Raising a lower bound with T1 and T2 operators, a few at a time: 6 electrons in 5 orbitals of [HS···CH₃···SH]⁻ with C 2.22 Å from S5 and 2.22 Å from S7

The reacting complex [HS···CH₃···SH]⁻, with C 2.22 Å from S5 and 2.22 Å from S7, in a straight line. Bond lengths in Å: C–H3 1.08. We keep 6 electrons in 5 delocalized RHF/cc-pVDZ orbitals, named by their main parts, and freeze the other 38. Filled in the mean field: 1 = σ(C–H3), 2 = σ(C–S5) − σ(C–S7), 3 = σ(C–S5) + σ(C–S7). Empty: 4 = σ*(S5–C–S7), 5 = σ*(C–H3).

Let a_p and b_p remove an up and a down electron from orbital p, and E_pq = a_p†a_q + b_p†b_q. Then H = Σ h_pq E_pq + ½ Σ (pq|rs) (E_pq E_rs − δ_qr E_ps) is defined by these rounded integrals, with h_pq = h_qp and (pq|rs) = (qp|rs) = (rs|pq). Any others are set to zero. That can drop small repulsion integrals, apart from their mean field, which we add to h. With that and the rounding, this H is only a model of the active space. Energies are in millihartree.
h11 = −2449, h22 = −1889, h33 = −1571, h44 = −1647, h55 = −1516, h13 = 129, h15 = −138, h24 = 304, h35 = −3
(11|11) = 664, (11|22) = 346, (11|33) = 296, (11|44) = 433, (11|55) = 620, (22|22) = 364, (22|33) = 330, (22|44) = 378, (22|55) = 330, (33|33) = 326, (33|44) = 314, (33|55) = 279, (44|44) = 480, (44|55) = 425, (55|55) = 635
(12|12) = 32, (13|13) = 33, (14|14) = 29, (15|15) = 142, (23|23) = 134, (24|24) = 87, (25|25) = 8, (34|34) = 58, (35|35) = 13, (45|45) = 24
(11|13) = −99, (11|15) = 14, (11|24) = −114, (11|35) = 15, (22|13) = 4, (22|15) = 46, (22|24) = −37, (22|35) = −7, (33|13) = 11, (33|15) = 17, (33|24) = 10, (33|35) = −3, (44|13) = −24, (44|15) = 98, (44|24) = −107, (44|35) = −16, (55|13) = −94, (55|15) = −9, (55|24) = −116, (55|35) = 22
(12|14) = −20, (12|23) = 48, (12|25) = 9, (12|34) = 28, (12|45) = −20, (13|15) = 7, (13|24) = 29, (13|35) = −6, (14|25) = −13, (14|34) = 2, (14|45) = 23, (15|24) = −46, (15|35) = −40, (23|25) = 2, (23|34) = 80, (23|45) = −15, (24|35) = 5, (25|45) = −13, (34|45) = −10

E₀ is the lowest energy of this finite-basis H for 6 electrons with total spin 0. ⟨H⟩ is linear in the moments γ_pq = ⟨E_pq⟩ and Γ(pq|rs) = ⟨E_pq E_rs⟩ − δ_qr γ_ps, the spin-free one- and two-electron reduced density matrices (RDMs). As H is real, we can take the state to be real, with γ_pq = γ_qp and Γ(pq|rs) = Γ(rs|pq) = Γ(qp|sr). Minimizing ⟨H⟩ over all values of the moments that meet a chosen set of necessary conditions is a semidefinite program, and gives a lower bound (the variational 2-RDM method, or bootstrap).

Our operators are the excitations E_pq, the triplet excitations M_pq = √6 b_p†a_q, the singlet pairs S_pq = b_q a_p + b_p a_q, the triplet pairs T_pq = √6 a_q a_p, the hole pairs S† and T†, and c_p = √2 a_p and c†. The square roots only clear fractions. Averaging a state over all directions of its spin leaves γ and Γ unchanged, so we always do so, for trial states too. Then γ and Γ determine the averages of our operators' products, through ⟨a_p†a_q⟩ = γ_pq/2, ⟨a_p†b_r†b_s a_q⟩ = [2Γ(pq|rs) + Γ(ps|rq)]/6 and ⟨a_p†a_r†a_s a_q⟩ = [Γ(pq|rs) − Γ(ps|rq)]/6, and the same with a and b exchanged.

The N-representability conditions that we impose are:
- Sum rules, two for the number of electrons and one for the total spin: Σ γ_pp = 6, Σ_r Γ(pq|rr) = 5γ_pq and Σ_r Γ(pr|rq) = −γ_pq.
- The square O†O has ⟨O†O⟩ ≥ 0 for every real combination O of the operators in a chosen basis, so that their moment matrix ⟨A†B⟩ is positive semidefinite. It has a block for each type of operator, and the constant 1 counts as type E. Complete blocks give the P (S, T), Q (S†, T†) and G (E, M) conditions.

For a cubic operator O, the three-body terms cancel in the anticommutator {O†, O} = O†O + OO†, which we take as its square. So ⟨{O†, O}⟩ ≥ 0 is one more condition on the same moments (Erdahl). Cubic operators in the basis get blocks of their own, with entries ⟨{A†, B}⟩. The blocks Ec and Ma hold the products E_pq c_r (spin 1/2) and M_pq a_r (spin 3/2), and if complete they give the T2 condition. Sc and Ta hold S_pq c_r (spin 1/2) and T_pq a_r (spin 3/2), and give T1. Not all are independent, as S_pq c_r + S_qr c_p + S_rp c_q = 0. As in the T2′ condition, block Ec can also take linear operators L′ and L″, through ⟨(O + L′)†(O + L′) + (O + L″)(O + L″)†⟩ ≥ 0.

This H is small enough to diagonalize, so we do that first. To make a trial state, we take the main kets of the exact lowest state, and optimize and round their amplitudes. This trial state, which we don't normalize, gives an upper bound. In its kets, pq creates the singlet pair a_p†b_q† + a_q†b_p†, and pp creates a_p†b_p†.
ψ = 1000|11 22 33⟩ − 78|22 33 55⟩ − 75|11 33 44⟩ − 60|11 22 44⟩ − 27|13 22 55⟩ − 19|11 24 33⟩ + 16|15 24 33⟩ − 16|22 33 44⟩ − 13|12 33 45⟩ − 9|11 22 55⟩ + 7|33 44 55⟩ + 6|15 22 44⟩ − 4|11 33 55⟩ + 4|15 33 44⟩ + 4|22 44 55⟩ − 3|11 24 35⟩ − 2|13 22 44⟩ + 2|13 44 55⟩ + 2|24 33 55⟩
Its energy is U ≈ −7001.947, and its correlation energy, counted from its first ket, is 28. The orbitals hold 1.98, 1.99, 1.99, 0.02 and 0.02 electrons. By the gap we mean U minus the lower bound, and by a gain or loss a rise or fall of the lower bound. We also use E₀ to judge our progress and decide when to stop.

We start with every linear and quadratic operator in the basis. The bound is then −7003.096.

At each step we look for single operators or small groups that would rule out the current minimizer, and shortlist them, mainly by cheap estimates that use ψ. We try each candidate by solving again, and keep the one that raises the bound most per operator. Those that we show or work through are picked afterwards: the winner, and a sample that favours large gains and violations. Choices are made before rounding, and ties or very near ties are broken arbitrarily. Gains, losses and computed bounds follow from the rounded gaps, so a very small gain or loss shows as zero. Moments, matrix entries, weights and other diagnostics are each rounded from unrounded values, so they can disagree in the last digits, or show as zero when small. Numbers are computed in floating point unless they are called proved. Proved bounds are rounded outwards, and the windows between them come from the printed numbers, as do percentages. By the minimizer we mean the optimal moments, taken near their analytic centre if they aren't unique.

The dual solution is a certificate: it writes ⟨H⟩ as the bound plus nonnegative terms, such as weighted squares. A term's slack is its value in ψ, so the slacks add up to the gap and show where the bound, or ψ, falls short. In a tight certificate, an operator's square can therefore have a large weight only if the operator nearly annihilates ψ. A certificate's split into squares isn't unique, so squares that we quote in different places can come from different splits. If a square averages to −v at the minimizer, forcing it up to zero should raise the bound by about kv²/2, where k is its stiffness. A new operator often gains more than that, since it allows other squares too. One extra solve gives the stiffness of every square: 1/k = gᵀ(∇²Φ)⁻¹g, where g is the gradient of that average with respect to the independent moments, and Φ = −μ Σ log det is the interior-point solver's barrier, summed over the blocks and scalar inequalities, at the central path's point with μ = gap/200.

Step 1. The gap is 1.149. We try 22 candidates, and show 10.
Terms with most slack, taking at most one from each block: the square of E21 − 0.96 E45 + 0.4 E54 − 0.37 E12 + … with weight 53 has 0.30; the square of M11 + 0.61 M55 − 0.35 M13 − 0.21 M44 + … with weight 31 has 0.14; the square of T24† + 0.48 T15† + 0.07 T13† + … with weight 43 has 0.14.
(a) The minimizer has Γ(14|52) = 0.0015 (0.0001 in ψ; coefficient −26 in ⟨H⟩, counting every term with this moment). For A = M21a5 and B = M54a5,
⟨{A†, A}⟩ = 3γ22 − 2Γ(11|22) + Γ(11|55) − Γ(12|21) − Γ(15|51) − 2Γ(22|55) − Γ(25|52) = −0.0011
⟨{A†, B}⟩ = −Γ(12|54) − 2Γ(14|52) = −0.0044, ⟨{B†, B}⟩ = 3γ55 − Γ(44|55) − 2Γ(45|54) − 3Γ(55|55) = 0.005
So O = A + 0.5B has ⟨{O†, O}⟩ = −0.0043, against 0.00064 in ψ.
Adding M21a5 and M54a5 would give the enlarged matrix the lowest eigenvalue −0.0035, whose eigenvector's square has stiffness 17000, which suggests a gain of 0.10. They gain 0.061, and separately they gain 0.025 and 0.000.
(b) The minimizer has Γ(44|44) = 0.0212 (0.0189 in ψ). For A = M42a4, B = M41a5 and C = M51a4,
⟨{A†, A}⟩ = 3γ44 − Γ(22|44) − 2Γ(24|42) − 3Γ(44|44) = −0.0005
⟨{A†, B}⟩ = Γ(12|54) − Γ(14|52) = 0, ⟨{B†, B}⟩ = 3γ44 − 2Γ(11|44) + Γ(11|55) − Γ(14|41) − Γ(15|51) − 2Γ(44|55) − Γ(45|54) = 0.01
⟨{A†, C}⟩ = −2Γ(12|45) − Γ(15|42) = −0.014, ⟨{B†, C}⟩ = −3Γ(45|45) = −0.011, ⟨{C†, C}⟩ = 3γ55 + Γ(11|44) − 2Γ(11|55) − Γ(14|41) − Γ(15|51) − 2Γ(44|55) − Γ(45|54) = 0.09
So O = A + 0.2B + 0.2C has ⟨{O†, O}⟩ = −0.0030, against 0.0010 in ψ.
Adding M41a5, M42a4 and M51a4 would give eigenvalue −0.0030 and stiffness 52000, so we expect 0.23. They gain 0.224, and separately they gain 0.000, 0.008 and 0.000.
(c) The minimizer has Γ(45|54) = −0.0027 (0.0007 in ψ; coefficient 24 in ⟨H⟩) and γ55 = 0.0191 (0.0177 in ψ). For A = S45c1, B = S14c5 and C = S55c2,
⟨{A†, A}⟩ = 4 − 2γ11 − 2γ44 − 2γ55 + Γ(11|44) + Γ(11|55) + 2Γ(44|55) + 2Γ(45|54) = 0.0048
⟨{A†, B}⟩ = −2 + γ11 + γ44 + γ55 − Γ(11|44) − Γ(14|41) + Γ(15|51) − Γ(44|55) − Γ(45|54) = 0.0018, ⟨{B†, B}⟩ = 4 − 2γ11 − 2γ44 − 2γ55 + 2Γ(11|44) + Γ(11|55) + 2Γ(14|41) + Γ(44|55) = −0.001
⟨{A†, C}⟩ = 2Γ(12|45) = 0.028, ⟨{B†, C}⟩ = −2Γ(12|45) − 2Γ(15|42) = 0.000, ⟨{C†, C}⟩ = 8 − 4γ22 − 8γ55 + 4Γ(22|55) + 4Γ(55|55) = 0.11
So O = A − 0.7B − 0.2C has ⟨{O†, O}⟩ = −0.0050, against 0.0010 in ψ.
Adding S14c5, S45c1 and S55c2 would give eigenvalue −0.0035 and stiffness 12000, so we expect 0.074. They gain 0.096, and separately they gain 0.015, 0.000 and 0.000.
Gains from other candidates: M12a5 and M21a5 → 0.043; M14a5 and M42a4 → 0.081; M21a5 → 0.025; M42a4 → 0.008; M42a4 and M51a4 → 0.118; M42a4 and M52a5 → 0.080; S14c5 → 0.015.
We keep M41a5, M42a4 and M51a4. Since M51a4 takes an electron from the nearly empty σ*(S5–C–S7), and its adjoint puts an electron into the nearly full σ(C–H3), both nearly annihilate ψ, and its square averages to only 0.10 there. The new certificate has M51a4 in the square of M42a4 + 0.51 M41a5 + 0.21 M51a4, with weight 89, and its cross terms with M51a4 supply −37 of the coefficient −92 of Γ(15|42) in ⟨H⟩.

Step 2. The gap is 0.925. We try 28 candidates, and show 9.
For A = E25c1,
⟨{A†, A}⟩ = 2γ22 − Γ(11|22) + Γ(11|55) + 2Γ(25|52) = −0.00045
So O = A has ⟨{O†, O}⟩ = −0.00045, against 0.0013 in ψ.
Adding E25c1 would give eigenvalue −0.00045 and stiffness 14000, so we expect 0.001. It gains 0.001.
Other candidates:
add | lowest eigenvector of the enlarged matrix | eigenvalue −v | eigenvector's square in ψ | k | kv²/2 | gain
E14c2 | E14c2 | −0.00015 | 0.0021 | 11000 | <0.001 | 0.000
M11a2 | 0.8 M42a4 + 0.5 M41a5 + 0.3 M11a2 + 0.1 M51a4 | −0.00070 | 0.0018 | 55000 | 0.013 | 0.046
M12a5, M21a5, M22a4 | 0.8 M22a4 + 0.6 M21a5 + 0.2 M12a5 + 0.06 M42a4 + … | −0.0027 | 0.00047 | 52000 | 0.19 | 0.165
M14a5 | 0.7 M42a4 + 0.7 M41a5 + 0.08 M51a4 − 0.021 M14a5 | −0.0013 | 0.0025 | 51000 | 0.043 | 0.104
M43a5 | 0.8 M41a5 + 0.5 M42a4 − 0.2 M43a5 + 0.2 M51a4 | −0.0018 | 0.0016 | 39000 | 0.063 | 0.106
M52a5 | 0.8 M42a4 + 0.5 M52a5 + 0.4 M41a5 + … | −0.00076 | 0.00078 | 35000 | 0.010 | 0.022
S11c2, S33c2, S44c2 | S44c2 + 0.06 S33c2 + 0.022 S11c2 | −0.0064 | 0.0012 | 9300 | 0.19 | 0.184
S33c2, S44c2 | S44c2 + 0.06 S33c2 | −0.0025 | 0.0029 | 12000 | 0.038 | 0.034
We keep M43a5, which takes two electrons from σ(C–S5) + σ(C–S7) and σ*(C–H3) and puts one into σ*(S5–C–S7). Since M43a5 takes an electron from the nearly empty σ*(C–H3), and its adjoint puts an electron into the nearly full σ(C–S5) + σ(C–S7), both nearly annihilate ψ, and its square averages to only 0.063 there. The new certificate has M43a5 in the square of M42a4 + 0.69 M41a5 + 0.23 M51a4 − 0.12 M43a5, with weight 98, and its cross terms with M43a5 supply −23 of the coefficient −30 of Γ(23|45) in ⟨H⟩.

Step 3. The gap is 0.819. We try 27 candidates, and show 11.
Terms with most slack: the square of M42a4 + 0.69 M41a5 + 0.23 M51a4 − 0.12 M43a5 with weight 98 has 0.15; the square of E15 − 0.29 E35 − 0.28 E55 + 0.45 + … with weight 372 has 0.15.
(a) For A = E25c1,
⟨{A†, A}⟩ = 2γ22 − Γ(11|22) + Γ(11|55) + 2Γ(25|52) = −0.00062
So O = A has ⟨{O†, O}⟩ = −0.00062, against 0.0013 in ψ.
Adding E25c1 would give eigenvalue −0.00062 and stiffness 13000, so we expect 0.002. It gains 0.002.
(b) The minimizer has Γ(44|44) = 0.0212 (0.0189 in ψ) and Γ(14|41) = −0.0229 (−0.0214 in ψ; coefficient 29 in ⟨H⟩). For A = M42a4, B = M11a2, C = M41a5 and D = M51a4,
⟨{A†, A}⟩ = 3γ44 − Γ(22|44) − 2Γ(24|42) − 3Γ(44|44) = 0.00313
⟨{A†, B}⟩ = Γ(11|44) + 2Γ(14|41) = −0.00359, ⟨{B†, B}⟩ = 3γ11 − 3Γ(11|11) − Γ(11|22) − 2Γ(12|21) = 0.0065
⟨{A†, C}⟩ = Γ(12|54) − Γ(14|52) = 0.00061, ⟨{B†, C}⟩ = −Γ(12|54) − 2Γ(14|52) = −0.0025, ⟨{C†, C}⟩ = 3γ44 − 2Γ(11|44) + Γ(11|55) − Γ(14|41) − Γ(15|51) − 2Γ(44|55) − Γ(45|54) = 0.0040
⟨{A†, D}⟩ = −2Γ(12|45) − Γ(15|42) = −0.0161, ⟨{B†, D}⟩ = −Γ(12|45) − 2Γ(15|42) = 0.0129, ⟨{C†, D}⟩ = −3Γ(45|45) = −0.0083, ⟨{D†, D}⟩ = 3γ55 + Γ(11|44) − 2Γ(11|55) − Γ(14|41) − Γ(15|51) − 2Γ(44|55) − Γ(45|54) = 0.095
So O = A + 0.4B + 0.4C + 0.15D has ⟨{O†, O}⟩ = −0.00051, against 0.0018 in ψ.
Adding M11a2 would give eigenvalue −0.00067 and stiffness 62000, so we expect 0.014. It gains 0.048.
(c) The minimizer has Γ(44|55) = 0.007 (0.003 in ψ) and Γ(11|44) = 0.0421 (0.0404 in ψ). For A = M41a5, B = M43a5 and C = M34a5,
⟨{A†, A}⟩ = 3γ44 − 2Γ(11|44) + Γ(11|55) − Γ(14|41) − Γ(15|51) − 2Γ(44|55) − Γ(45|54) = 0.0040
⟨{A†, B}⟩ = −2Γ(13|44) + Γ(13|55) − Γ(14|43) − Γ(15|53) = 0.0122, ⟨{B†, B}⟩ = 3γ44 − 2Γ(33|44) + Γ(33|55) − Γ(34|43) − Γ(35|53) − 2Γ(44|55) − Γ(45|54) = 0.060
⟨{A†, C}⟩ = −3Γ(14|34) = −0.021, ⟨{B†, C}⟩ = −3Γ(34|34) = 0.383, ⟨{C†, C}⟩ = 3γ33 − 2Γ(33|44) − 2Γ(33|55) − Γ(34|43) − Γ(35|53) + Γ(44|55) − Γ(45|54) = 5.88
So O = A − 0.4B + 0.03C has ⟨{O†, O}⟩ = −0.0013, against 0.0021 in ψ.
Adding M34a5 would give eigenvalue −0.0013 and stiffness 30000, so we expect 0.025. It gains 0.029.
Gains from other candidates: M11a2 and M12a3 → 0.072; M14a5 → 0.146; M14a5 and M34a5 → 0.252; M32a5 → 0.008; M52a5 → 0.017; M54a5 → 0.002; S11c5 and S44c5 → 0.030; S14c5, S33c2 and S44c2 → 0.061.
We keep M14a5, which takes two electrons from σ*(S5–C–S7) and σ*(C–H3) and puts one into σ(C–H3). To see why M42a4 and M14a5 go together, note that (M42a4)†|12 33 45⟩ = −(M14a5)†|11 22 33⟩. These kets have amplitudes −13 and 1000 in ψ, so they cancel in the adjoint of M42a4 − 0.013 M14a5. Its square averages to 0.0010 in ψ, against 0.0020 for M42a4 alone. The new certificate has M14a5 in the square of M42a4 + 0.79 M41a5 + 0.16 M51a4 − 0.016 M14a5 + …, with weight 102, and its cross terms with M14a5 supply 7.9 of the coefficient 29 of Γ(14|14) in ⟨H⟩.

Step 4. The gap is 0.673. We try 26 candidates, and show 7.
(a) For A = E25c1,
⟨{A†, A}⟩ = 2γ22 − Γ(11|22) + Γ(11|55) + 2Γ(25|52) = −0.00007
So O = A has ⟨{O†, O}⟩ = −0.000070, against 0.0013 in ψ.
Adding E25c1 would give eigenvalue −0.000072 and stiffness 12000, so we expect less than 0.001. It gains 0.000.
(b) The minimizer has γ44 = 0.0239 (0.0222 in ψ). For A = S14c5, B = S44c2 and C = S33c2,
⟨{A†, A}⟩ = 4 − 2γ11 − 2γ44 − 2γ55 + 2Γ(11|44) + Γ(11|55) + 2Γ(14|41) + Γ(44|55) = −0.0003
⟨{A†, B}⟩ = 2Γ(14|52) = 0.0017, ⟨{B†, B}⟩ = 8 − 4γ22 − 8γ44 + 4Γ(22|44) + 4Γ(44|44) = 0.0327
⟨{A†, C}⟩ = 0, ⟨{B†, C}⟩ = 4Γ(34|34) = −0.507, ⟨{C†, C}⟩ = 8 − 4γ22 − 8γ33 + 4Γ(22|33) + 4Γ(33|33) = 7.89
So O = A − 0.9B − 0.06C has ⟨{O†, O}⟩ = −0.0032, against 0.0023 in ψ.
Adding S14c5, S33c2 and S44c2 would give eigenvalue −0.0018 and stiffness 14000, so we expect 0.023. They gain 0.029, and separately they gain 0.001, 0.000 and 0.000.
Gains from other candidates: M11a2 → 0.027; M21a5 and M54a5 → 0.038; M32a3 → 0.006; M34a5 → 0.106; M54a5 → 0.002.
We keep M34a5, which takes two electrons from σ*(S5–C–S7) and σ*(C–H3) and puts one into σ(C–S5) + σ(C–S7). The new certificate has M34a5 in the square of M41a5 + 0.42 M42a4 − 0.32 M43a5 + 0.022 M34a5 + …, with weight 86, and its cross terms with M34a5 supply 1.6 of the coefficient 10 of Γ(24|35) in ⟨H⟩.

Step 5. The gap is 0.567. We try 25 candidates, and show 9.
Slack in each block or other part of the certificate, leaving out any that rounds to zero: E 0.29, M 0.05, S 0.04, S† 0.05, T† 0.05, Ma 0.09.
Terms with most slack: the square of E15 − 0.27 E35 − 0.16 E55 + 0.21 + … with weight 411 has 0.12; the square of M42a4 + 0.79 M41a5 − 0.2 M43a5 + 0.14 M51a4 + … with weight 100 has 0.07.
add | eigenvector | −v | in ψ | k | kv²/2 | gain
M11a2 | 0.8 M41a5 + 0.4 M11a2 − 0.3 M43a5 + 0.3 M42a4 + … | −0.0012 | 0.00081 | 24000 | 0.017 | 0.038
M11a4 | 0.9 M41a5 − 0.3 M43a5 − 0.1 M42a4 − 0.1 M11a4 + … | −0.00012 | 0.00038 | 220000 | 0.002 | 0.004
M21a5 | 0.7 M21a5 + 0.5 M42a4 + 0.4 M41a5 + 0.1 M51a4 + … | −0.00066 | 0.0011 | 48000 | 0.010 | 0.018
M21a5, M52a5, M54a5 | 0.6 M21a5 + 0.5 M54a5 − 0.4 M52a5 − 0.4 M41a5 + … | −0.0041 | 0.00089 | 6500 | 0.055 | 0.092
M21a5, M54a5 | 0.7 M21a5 + 0.6 M54a5 − 0.3 M41a5 + 0.1 M42a4 + … | −0.0033 | 0.00039 | 11000 | 0.060 | 0.073
M31a2 | 0.8 M41a5 − 0.5 M42a4 − 0.3 M43a5 + 0.07 M31a2 + … | −0.00014 | 0.00037 | 250000 | 0.002 | 0.005
M52a5 | 0.7 M52a5 + 0.6 M41a5 − 0.3 M43a5 − 0.2 M51a4 + … | −0.0025 | 0.0012 | 5300 | 0.017 | 0.019
M54a5 | 0.8 M41a5 − 0.5 M54a5 − 0.3 M43a5 − 0.08 M42a4 + … | −0.0012 | 0.00076 | 12000 | 0.009 | 0.013
S14c5 | S14c5 | −0.00077 | 0.00019 | 9800 | 0.003 | 0.004
We keep M11a2, which takes two electrons from σ(C–H3) and σ(C–S5) − σ(C–S7) and puts one into σ(C–H3).

Step 6. The gap is 0.529. We try 25 candidates, and show 5.
Gains from some candidates: M11a4 → 0.006; M11a4, M12a5 and M54a5 → 0.033; M21a5 → 0.016; M54a5 → 0.019; S11c4, S45c1 and S55c2 → 0.031.
A larger group can help where its members can't. So when progress is slow, we may also add many of a block's operators at once, and repeatedly drop those that the certificate needs least. Of the groups along the way that are small enough for one step (never over 14) and keep over 15% of the gain that the pruning starts with, we take the one that gains most per operator. Blocks that are hardly violated or lack fewer than four operators are left out. A dash means that the operators added gain too little to be worth pruning, or that pruning left no such group. In block Ec the pruning starts from only 64 of the missing operators.
block | lowest eigenvalue if complete | missing operators | gain from all | group left by pruning | its gain | per operator
Ec | −0.0055 | 135 | 0.499 | – | – | –
Ma | −0.0050 | 43 | 0.428 | M12a5, M21a5, M22a4, M51a2 | 0.142 | 0.036
Sc | −0.0061 | 50 | 0.375 | S11c3, S11c5, S22c1, S22c3, S24c1, S24c5, S33c1, S33c5, S35c1, S44c1, S44c3, S44c5, S55c1, S55c3 | 0.107 | 0.0076
We keep M12a5, M21a5, M22a4 and M51a2.

Step 7. The gap is 0.387. We try 24 candidates, and show 9.
Terms with most slack: the square of E15 − 0.25 E35 − 0.14 E24 + 0.12 E44 + … with weight 444 has 0.11; the square of M21a5 + 0.93 M22a4 + 0.89 M42a4 + 0.67 M41a5 + … with weight 47 has 0.06; the square of S44 + 0.49 S15 + 0.31 S55 − 0.23 S35 + … with weight 22 has 0.041.
(a) The minimizer has Γ(14|54) = −0.0007 (0.0001 in ψ; coefficient 46 in ⟨H⟩) and Γ(44|55) = 0.0046 (0.0030 in ψ). For A = M54a5, B = M41a5, C = M12a5 and D = M51a4,
⟨{A†, A}⟩ = 3γ55 − Γ(44|55) − 2Γ(45|54) − 3Γ(55|55) = 0.0031
⟨{A†, B}⟩ = −3Γ(14|54) = 0.0022, ⟨{B†, B}⟩ = 3γ44 − 2Γ(11|44) + Γ(11|55) − Γ(14|41) − Γ(15|51) − 2Γ(44|55) − Γ(45|54) = 0.0066
⟨{A†, C}⟩ = −Γ(12|45) − 2Γ(15|42) = 0.0143, ⟨{B†, C}⟩ = −3Γ(12|14) = 0.0013, ⟨{C†, C}⟩ = 3γ11 − 2Γ(11|22) − 2Γ(11|55) − Γ(12|21) − Γ(15|51) + Γ(22|55) − Γ(25|52) = 0.075
⟨{A†, D}⟩ = Γ(14|45) − Γ(15|44) + 3Γ(15|55) = 0.0085, ⟨{B†, D}⟩ = −3Γ(45|45) = −0.013, ⟨{C†, D}⟩ = 0, ⟨{D†, D}⟩ = 3γ55 + Γ(11|44) − 2Γ(11|55) − Γ(14|41) − Γ(15|51) − 2Γ(44|55) − Γ(45|54) = 0.10
So O = A − 0.5B − 0.2C − 0.1D has ⟨{O†, O}⟩ = −0.0019, against 0.0014 in ψ.
Adding M54a5 would give eigenvalue −0.0032 and stiffness 15000, so we expect 0.077. It gains 0.047.
(b) The minimizer has Γ(44|44) = 0.0198 (0.0189 in ψ). For A = M42a4, B = M11a2 and C = M32a3,
⟨{A†, A}⟩ = 3γ44 − Γ(22|44) − 2Γ(24|42) − 3Γ(44|44) = 0.00233
⟨{A†, B}⟩ = Γ(11|44) + 2Γ(14|41) = −0.00275, ⟨{B†, B}⟩ = 3γ11 − 3Γ(11|11) − Γ(11|22) − 2Γ(12|21) = 0.00798
⟨{A†, C}⟩ = −Γ(33|44) − 2Γ(34|43) = 0.00009, ⟨{B†, C}⟩ = Γ(11|33) + 2Γ(13|31) = 0.00483, ⟨{C†, C}⟩ = 3γ33 − Γ(22|33) − 2Γ(23|32) − 3Γ(33|33) = 0.00476
So O = A + 0.9B − 0.9C has ⟨{O†, O}⟩ = −0.00029, against 0.00036 in ψ.
Adding M32a3 would give eigenvalue −0.00040 and stiffness 45000, so we expect 0.004. It gains 0.008.
Gains from other candidates: M11a4 → 0.027; M13a4 → 0.047; M21a3 → 0.009; M31a2 → 0.005; M31a4 → 0.006; M31a5, M42a5 and M51a5 → 0.005; M42a5 and M51a5 → 0.001.
We keep M54a5, which takes two electrons from σ*(S5–C–S7) and σ*(C–H3) and puts one into σ*(C–H3).

Step 8. The gap is 0.340. We try 22 candidates, and show 8.
add | eigenvector | −v | in ψ | k | kv²/2 | gain
M13a4 | 0.8 M21a5 + 0.4 M22a4 + 0.3 M12a5 + 0.2 M13a4 + … | −0.00037 | 0.00016 | 370000 | 0.025 | 0.034
M23a5, M31a4, M32a5 | 0.6 M32a5 + 0.5 M23a5 + 0.4 M42a4 − 0.3 M22a4 + … | −0.0014 | 0.00039 | 17000 | 0.017 | 0.038
M23a5, M32a5 | 0.5 M42a4 − 0.5 M21a5 − 0.4 M22a4 + 0.4 M41a5 + … | −0.00042 | 0.00059 | 69000 | 0.006 | 0.017
M31a4 | 0.7 M21a5 − 0.5 M41a5 + 0.2 M12a5 − 0.04 M31a4 + … | −0.000084 | 0.00032 | 290000 | 0.001 | 0.003
M32a5 | 0.5 M21a5 − 0.5 M42a4 − 0.4 M41a5 − 0.06 M32a5 + … | −0.00015 | 0.00047 | 290000 | 0.003 | 0.005
M33a4 | 0.7 M54a5 + 0.6 M41a5 + 0.3 M42a4 − 0.1 M33a4 + … | −0.000067 | 0.00031 | 170000 | <0.001 | 0.002
M52a3 | 0.7 M21a5 + 0.5 M22a4 − 0.4 M54a5 + 0.009 M52a3 + … | −0.00038 | 0.00016 | 350000 | 0.025 | 0.037
M52a5 | 0.6 M41a5 + 0.4 M42a4 + 0.4 M54a5 + 0.3 M52a5 + … | −0.00013 | 0.00019 | 180000 | 0.002 | 0.005
We keep M52a3, which takes two electrons from σ(C–S5) − σ(C–S7) and σ(C–S5) + σ(C–S7) and puts one into σ*(C–H3).

Step 9. The gap is 0.303. We try 22 candidates, and show 6.
add | eigenvector | −v | in ψ | k | kv²/2 | gain
M11a4 | 0.7 M54a5 − 0.3 M12a5 + 0.3 M41a5 + 0.2 M11a4 + … | −0.00021 | 0.00044 | 100000 | 0.002 | 0.003
M12a3 | 0.5 M11a2 + 0.5 M42a4 + 0.5 M41a5 + 0.2 M12a3 + … | −0.00035 | 0.00021 | 71000 | 0.004 | 0.009
M23a5, M31a4, M32a5 | 0.6 M32a5 + 0.5 M23a5 − 0.4 M22a4 + 0.3 M42a4 + … | −0.0018 | 0.00019 | 19000 | 0.031 | 0.050
M23a5, M32a5 | 0.6 M21a5 + 0.5 M22a4 − 0.4 M42a4 − 0.3 M41a5 + … | −0.00066 | 0.00047 | 57000 | 0.012 | 0.032
M32a5 | 0.6 M22a4 + 0.6 M21a5 − 0.4 M42a4 − 0.08 M32a5 + … | −0.00026 | 0.00027 | 340000 | 0.011 | 0.015
M52a5 | 0.6 M41a5 + 0.5 M42a4 + 0.3 M54a5 + 0.3 M52a5 + … | −0.00012 | 0.00017 | 250000 | 0.002 | 0.005
We keep M23a5, M31a4 and M32a5.

Step 10. The gap is 0.253. We try 22 candidates, and show 10.
Slack by part: E 0.148, M 0.022, S 0.005, S† 0.021, T† 0.011, Ma 0.046.
add | eigenvector | −v | in ψ | k | kv²/2 | gain
M11a4 | 0.4 M54a5 + 0.4 M23a5 + 0.4 M32a5 + 0.4 M11a4 + … | −0.00032 | 0.00025 | 270000 | 0.014 | 0.023
M12a3 | 0.7 M11a2 + 0.5 M42a4 + 0.3 M41a5 + 0.2 M12a3 + … | −0.00075 | 0.00029 | 48000 | 0.014 | 0.020
M22a5, M44a5, M51a5 | 0.8 M44a5 + 0.4 M22a5 − 0.4 M51a5 | −0.00035 | 0.00018 | 160000 | 0.010 | 0.010
M32a3 | 0.6 M42a4 + 0.5 M11a2 − 0.4 M32a3 + 0.3 M41a5 + … | −0.00031 | 0.00014 | 110000 | 0.005 | 0.011
M33a4 | 0.5 M54a5 + 0.5 M23a5 + 0.4 M32a5 − 0.3 M33a4 + … | −0.00022 | 0.00015 | 670000 | 0.016 | 0.023
M41a3 | 0.6 M23a5 + 0.5 M21a5 + 0.5 M32a5 − 0.007 M41a3 + … | −0.00015 | 0.00014 | 540000 | 0.006 | 0.008
M52a5 | 0.7 M42a4 + 0.4 M41a5 + 0.3 M52a5 − 0.3 M21a5 + … | −0.00023 | 0.00014 | 150000 | 0.004 | 0.011
S11c4, S14c5, S34c5 | S14c5 − 0.2 S34c5 − 0.03 S11c4 | −0.00025 | 0.00010 | 76000 | 0.002 | 0.003
S14c5 | S14c5 | −0.000063 | 0.00019 | 62000 | <0.001 | 0.001
S14c5, S45c3 | S14c5 + 0.07 S45c3 | −0.00011 | 0.00015 | 67000 | <0.001 | 0.001
We keep M11a4, which takes two electrons from σ(C–H3) and σ*(S5–C–S7) and puts one into σ(C–H3).

Step 11. The gap is 0.230. We try 22 candidates, and show 7.
Terms with most slack: the square of E15 − 0.51 E24 − 0.24 E35 + 0.13 E44 + … with weight 290 has 0.08; the square of M21a5 + 0.84 M54a5 + 0.75 M42a4 + 0.67 M23a5 + … with weight 26 has 0.022.
add | eigenvector | −v | in ψ | k | kv²/2 | gain
M12a3 | 0.7 M11a2 + 0.6 M42a4 + 0.2 M12a3 + 0.2 M41a5 + … | −0.00083 | 0.00031 | 43000 | 0.015 | 0.016
M13a4 | 0.5 M13a4 − 0.4 M11a4 − 0.4 M32a5 − 0.4 M23a5 + … | −0.00025 | 0.00016 | 140000 | 0.004 | 0.011
M13a5, M31a3, M31a5 | 0.8 M31a3 + 0.5 M31a5 + 0.1 M13a5 | −0.00028 | 0.00047 | 19000 | 0.001 | 0.001
M32a3 | 0.6 M42a4 + 0.5 M11a2 − 0.4 M32a3 + 0.2 M54a5 + … | −0.00043 | 0.00015 | 66000 | 0.006 | 0.012
M41a3 | 0.8 M11a4 − 0.4 M12a5 − 0.3 M31a4 + 0.025 M41a3 + … | −0.00067 | 0.00015 | 96000 | 0.022 | 0.044
S11c4, S14c5, S34c5 | S14c5 − 0.2 S34c5 − 0.03 S11c4 | −0.00033 | 0.00010 | 79000 | 0.004 | 0.004
S15c4, S45c1 | 0.7 S45c1 + 0.7 S15c4 | −0.000091 | 0.000068 | 260000 | 0.001 | 0.001
We keep M41a3, which takes two electrons from σ(C–H3) and σ(C–S5) + σ(C–S7) and puts one into σ*(S5–C–S7).

Step 12. The gap is 0.186. We try 22 candidates, and show 10.
(a) The minimizer has γ55 = 0.0182 (0.0177 in ψ) and γ44 = 0.0226 (0.0222 in ψ). For A = S14c5, B = S34c5 and C = S11c4,
⟨{A†, A}⟩ = 4 − 2γ11 − 2γ44 − 2γ55 + 2Γ(11|44) + Γ(11|55) + 2Γ(14|41) + Γ(44|55) = −0.00002
⟨{A†, B}⟩ = −2γ13 + 2Γ(13|44) + Γ(13|55) + 2Γ(14|43) = 0.00069, ⟨{B†, B}⟩ = 4 − 2γ33 − 2γ44 − 2γ55 + 2Γ(33|44) + Γ(33|55) + 2Γ(34|43) + Γ(44|55) = 0.0027
⟨{A†, C}⟩ = 2γ15 − 2Γ(11|15) + 2Γ(14|45) = 0.0034, ⟨{B†, C}⟩ = −2Γ(13|15) = 0.000, ⟨{C†, C}⟩ = 8 − 8γ11 − 4γ44 + 4Γ(11|11) + 4Γ(11|44) = 0.12
So O = A − 0.2B − 0.03C has ⟨{O†, O}⟩ = −0.00028, against 0.00013 in ψ.
Adding S11c4, S14c5 and S34c5 would give eigenvalue −0.00028 and stiffness 140000, so we expect 0.005. They gain 0.005, and separately they gain 0.000, 0.000 and 0.000.
(b) The minimizer has Γ(44|44) = 0.0195 (0.0189 in ψ) and Γ(14|41) = −0.02167 (−0.02140 in ψ; coefficient 29 in ⟨H⟩). For A = M42a4, B = M11a2 and C = M32a3,
⟨{A†, A}⟩ = 3γ44 − Γ(22|44) − 2Γ(24|42) − 3Γ(44|44) = 0.0019
⟨{A†, B}⟩ = Γ(11|44) + 2Γ(14|41) = −0.00279, ⟨{B†, B}⟩ = 3γ11 − 3Γ(11|11) − Γ(11|22) − 2Γ(12|21) = 0.0075
⟨{A†, C}⟩ = −Γ(33|44) − 2Γ(34|43) = 0.00014, ⟨{B†, C}⟩ = Γ(11|33) + 2Γ(13|31) = 0.00449, ⟨{C†, C}⟩ = 3γ33 − Γ(22|33) − 2Γ(23|32) − 3Γ(33|33) = 0.0045
So O = A + 0.8B − 0.8C has ⟨{O†, O}⟩ = −0.00086, against 0.00026 in ψ.
Adding M32a3 would give eigenvalue −0.00066 and stiffness 39000, so we expect 0.008. It gains 0.023.
(c) The minimizer has Γ(44|44) = 0.0195 (0.0189 in ψ) and Γ(44|55) = 0.0038 (0.0030 in ψ). For A = M42a4 and B = M52a5,
⟨{A†, A}⟩ = 3γ44 − Γ(22|44) − 2Γ(24|42) − 3Γ(44|44) = 0.00194
⟨{A†, B}⟩ = −Γ(44|55) − 2Γ(45|54) = −0.00487, ⟨{B†, B}⟩ = 3γ55 − Γ(22|55) − 2Γ(25|52) − 3Γ(55|55) = 0.0108
So O = A + 0.4B has ⟨{O†, O}⟩ = −0.00023, against 0.000089 in ψ.
Adding M52a5 would give eigenvalue −0.00051 and stiffness 39000, so we expect 0.005. It gains 0.023.
Gains from other candidates: M12a3 → 0.023; M13a5, M31a3 and M31a5 → 0.004; M22a5, M24a5 and M44a5 → 0.013; M31a2 → 0.002; M53a4 → 0.004; S14c5 → 0.000; S14c5 and S34c5 → 0.003.
We keep M32a3, which takes two electrons from σ(C–S5) − σ(C–S7) and σ(C–S5) + σ(C–S7) and puts one into σ(C–S5) + σ(C–S7). The new certificate has M32a3 in the square of M22a4 + 0.84 M11a4 + 0.7 M54a5 − 0.54 M32a3 + …, with weight 41, and its cross terms with M32a3 supply 89 of the coefficient 160 of Γ(23|34) in ⟨H⟩.

Step 13. The gap is 0.163. We try 19 candidates, and show 7.
Slack by part: E 0.070, M 0.013, S 0.003, S† 0.024, T† 0.015, Ma 0.038.
add | eigenvector | −v | in ψ | k | kv²/2 | gain
M12a3 | 0.6 M23a5 + 0.5 M32a5 − 0.5 M32a3 − 0.2 M12a3 + … | −0.00034 | 0.00012 | 41000 | 0.002 | 0.004
M21a3 | 0.5 M41a5 − 0.4 M22a4 − 0.4 M21a5 − 0.06 M21a3 + … | −0.000077 | 0.00011 | 700000 | 0.002 | 0.004
M21a3, M31a2 | 0.6 M21a5 + 0.5 M31a2 + 0.4 M21a3 + 0.4 M22a4 + … | −0.00079 | 0.000072 | 53000 | 0.017 | 0.027
M21a3, M31a2, M33a4 | 0.5 M31a2 + 0.5 M21a5 + 0.4 M21a3 + 0.3 M22a4 + … | −0.00091 | 0.000085 | 46000 | 0.019 | 0.027
M31a2 | 0.7 M41a5 + 0.4 M21a5 − 0.4 M42a4 + 0.05 M31a2 + … | −0.000050 | 0.000076 | 1000000 | 0.001 | 0.003
M53a4 | 0.8 M54a5 + 0.2 M11a4 + 0.2 M32a5 + 0.05 M53a4 + … | −0.000093 | 0.00017 | 550000 | 0.002 | 0.005
S12c3, S14c3, S45c3 | S45c3 + 0.07 S14c3 − 0.04 S12c3 | −0.00018 | 0.00021 | 68000 | 0.001 | 0.001
We keep M21a3 and M31a2. The new certificate has M21a3 in the square of M22a4 + 0.69 M54a5 + 0.41 M31a2 + 0.34 M21a3 + 0.29 M23a5 + …, with weight 46, and its cross terms with M21a3 supply 18 of the coefficient 92 of Γ(15|22) in ⟨H⟩.

Step 14. The gap is 0.136. We try 15 candidates, and show 7.
Terms with most slack: the square of E24 − 0.77 E15 + 0.16 E35 − 0.12 E44 + … with weight 179 has 0.051; the square of M11a4 + 0.86 M54a5 − 0.54 M12a5 + 0.45 M11a2 + … with weight 59 has 0.020.
add | eigenvector | −v | in ψ | k | kv²/2 | gain
M12a3 | 0.6 M22a4 + 0.3 M31a2 + 0.3 M23a5 − 0.2 M12a3 + … | −0.000047 | 0.000046 | 260000 | <0.001 | 0.002
M13a4 | 0.6 M13a4 − 0.6 M11a4 + 0.3 M31a4 + 0.3 M12a5 + … | −0.00022 | 0.00015 | 130000 | 0.003 | 0.005
M22a5, M44a5, M51a5 | 0.8 M44a5 + 0.4 M22a5 − 0.4 M51a5 | −0.000088 | 0.00018 | 230000 | 0.001 | 0.001
M42a5, M43a4, M51a5 | M51a5 + 0.2 M42a5 + 0.1 M43a4 | −0.000077 | 0.00024 | 150000 | <0.001 | 0.000
M53a4 | 0.7 M54a5 − 0.3 M41a5 + 0.3 M32a5 + 0.021 M53a4 + … | −0.000014 | 0.000071 | 2300000 | <0.001 | 0.001
S12c3, S14c3, S45c3 | S45c3 + 0.07 S14c3 − 0.04 S12c3 | −0.00022 | 0.00020 | 120000 | 0.003 | 0.002
S12c3, S45c3 | S45c3 − 0.04 S12c3 | −0.000088 | 0.00027 | 120000 | <0.001 | 0.000
We keep M13a4, which takes two electrons from σ(C–S5) + σ(C–S7) and σ*(S5–C–S7) and puts one into σ(C–H3).

Step 15. The gap is 0.131. We try 8 candidates, and show 3.
add | eigenvector | −v | in ψ | k | kv²/2 | gain
M12a3 | 0.5 M22a4 − 0.4 M42a4 − 0.4 M13a4 − 0.2 M12a3 + … | −0.000032 | 0.000059 | 490000 | <0.001 | 0.001
M22a5, M44a5, M51a5 | 0.8 M44a5 + 0.5 M22a5 − 0.4 M51a5 | −0.000065 | 0.00015 | 280000 | 0.001 | 0.001
M53a4 | 0.7 M13a4 − 0.4 M54a5 − 0.3 M11a4 − 0.06 M53a4 + … | −0.000079 | 0.00014 | 550000 | 0.002 | 0.004
We keep M53a4, which takes two electrons from σ(C–S5) + σ(C–S7) and σ*(S5–C–S7) and puts one into σ*(C–H3).

Step 16. The gap is 0.127. We try 5 candidates, and show 2.
Gains from some candidates: M12a3 → 0.001; M22a5, M44a5 and M51a5 → 0.000.
We again add many operators at once and prune them. In block Ec the pruning starts from only 64 of the missing operators.
block | lowest eigenvalue if complete | missing operators | gain from all | group left by pruning | its gain | per operator
Ec | −0.0012 | 135 | 0.097 | – | – | –
Ma | −0.00053 | 27 | 0.026 | M12a3, M21a2, M22a5, M24a5, M41a2, M44a5, M51a5, M53a5 | 0.013 | 0.0016
Sc | −0.00052 | 50 | 0.020 | S11c3, S11c5, S22c1, S22c3, S22c5, S24c1, S24c5, S33c1, S33c5, S44c1, S44c5, S45c2, S55c1, S55c3 | 0.007 | 0.0005
We keep M12a3, M21a2, M22a5, M24a5, M41a2, M44a5, M51a5 and M53a5.

With 31 operators added, the bound is −7002.061 and the gap is 0.114. We stop here, after trying two more steps and undoing them, because they gain little per operator. The first one's best candidate, M22a3, would gain only 0.002. Adding many operators at once and pruning them gives no better small group.

To judge what completing one block would gain, we can add up kv²/2 over the negative eigenvectors that it would have at the last minimizer:
block | lowest eigenvalue | Σ kv²/2 | gain
Ec | −0.0011 | 0.045 | 0.085
Ma | −0.00017 | 0.004 | 0.013
Sc | −0.00023 | 0.005 | 0.010
Ta | 0 | 0 | 0.000
Completing every cubic block would leave a gap of 0.029.

To see which of the first 15 choices still matter, we take each out of the final basis in turn:
operators | gain when added | loss if removed now
M41a5, M42a4, M51a4 | 0.224 | 0.094
M43a5 | 0.106 | 0.003
M14a5 | 0.146 | 0.013
M34a5 | 0.106 | 0.011
M11a2 | 0.038 | 0.015
M12a5, M21a5, M22a4, M51a2 | 0.142 | 0.251
M54a5 | 0.047 | 0.028
M52a3 | 0.037 | 0.011
M23a5, M31a4, M32a5 | 0.050 | 0.079
M11a4 | 0.023 | 0.037
M41a3 | 0.044 | 0.030
M32a3 | 0.023 | 0.003
M21a3, M31a2 | 0.027 | 0.017
M13a4 | 0.005 | 0.006
M53a4 | 0.004 | 0.004

Call an orbital full if it holds over 1.5 electrons in ψ, empty if under 0.5, and otherwise half-full. This is what the bound loses when a whole class of operators is taken out of the basis, leaving aside the constant and any linear operators:
block | takes electrons from | puts them into | operators | loss
Ma | full, full | full | 6 | 0.065
Ma | empty, full | full | 9 | 0.295
Ma | empty, empty | full | 3 | 0.029
Ma | full, full | empty | 4 | 0.129
Ma | empty, full | empty | 7 | 0.203
Ma | empty, empty | empty | 2 | 0.047

The sum-of-squares certificate for the conditions that we chose, rounded to rational numbers and verified in exact arithmetic, proves E₀ ≥ −7002.061. These are some of its main squares:
weight | operator | slack
151 | M22a4 − 0.31 M21a5 − 0.29 M54a5 − 0.27 M32a3 + … | 0.001
134 | M21a5 − 0.36 M11a4 + 0.29 M54a5 + 0.28 M12a5 + … | 0.008
60 | M11a4 + 0.81 M54a5 − 0.64 M23a5 − 0.52 M12a5 + … | 0.013
49 | M44a5 + 0.53 M22a5 − 0.52 M51a5 + 0.39 M21a2 + … | 0.002
17 | M54a5 + 0.65 M31a2 + 0.63 M23a5 + 0.62 M32a5 + … | 0.004
11 | M41a5 − 0.76 M13a4 + 0.62 M31a2 + 0.48 M21a3 + … | 0.002

With the trial state, we have proved −7002.061 ≤ E₀ ≤ −7001.947, a window of 0.114, or 0.41% of ψ's correlation energy. Our earlier diagonalization gave E₀ ≈ −7001.970, so the lower bound is off by 0.091 and the upper by 0.023.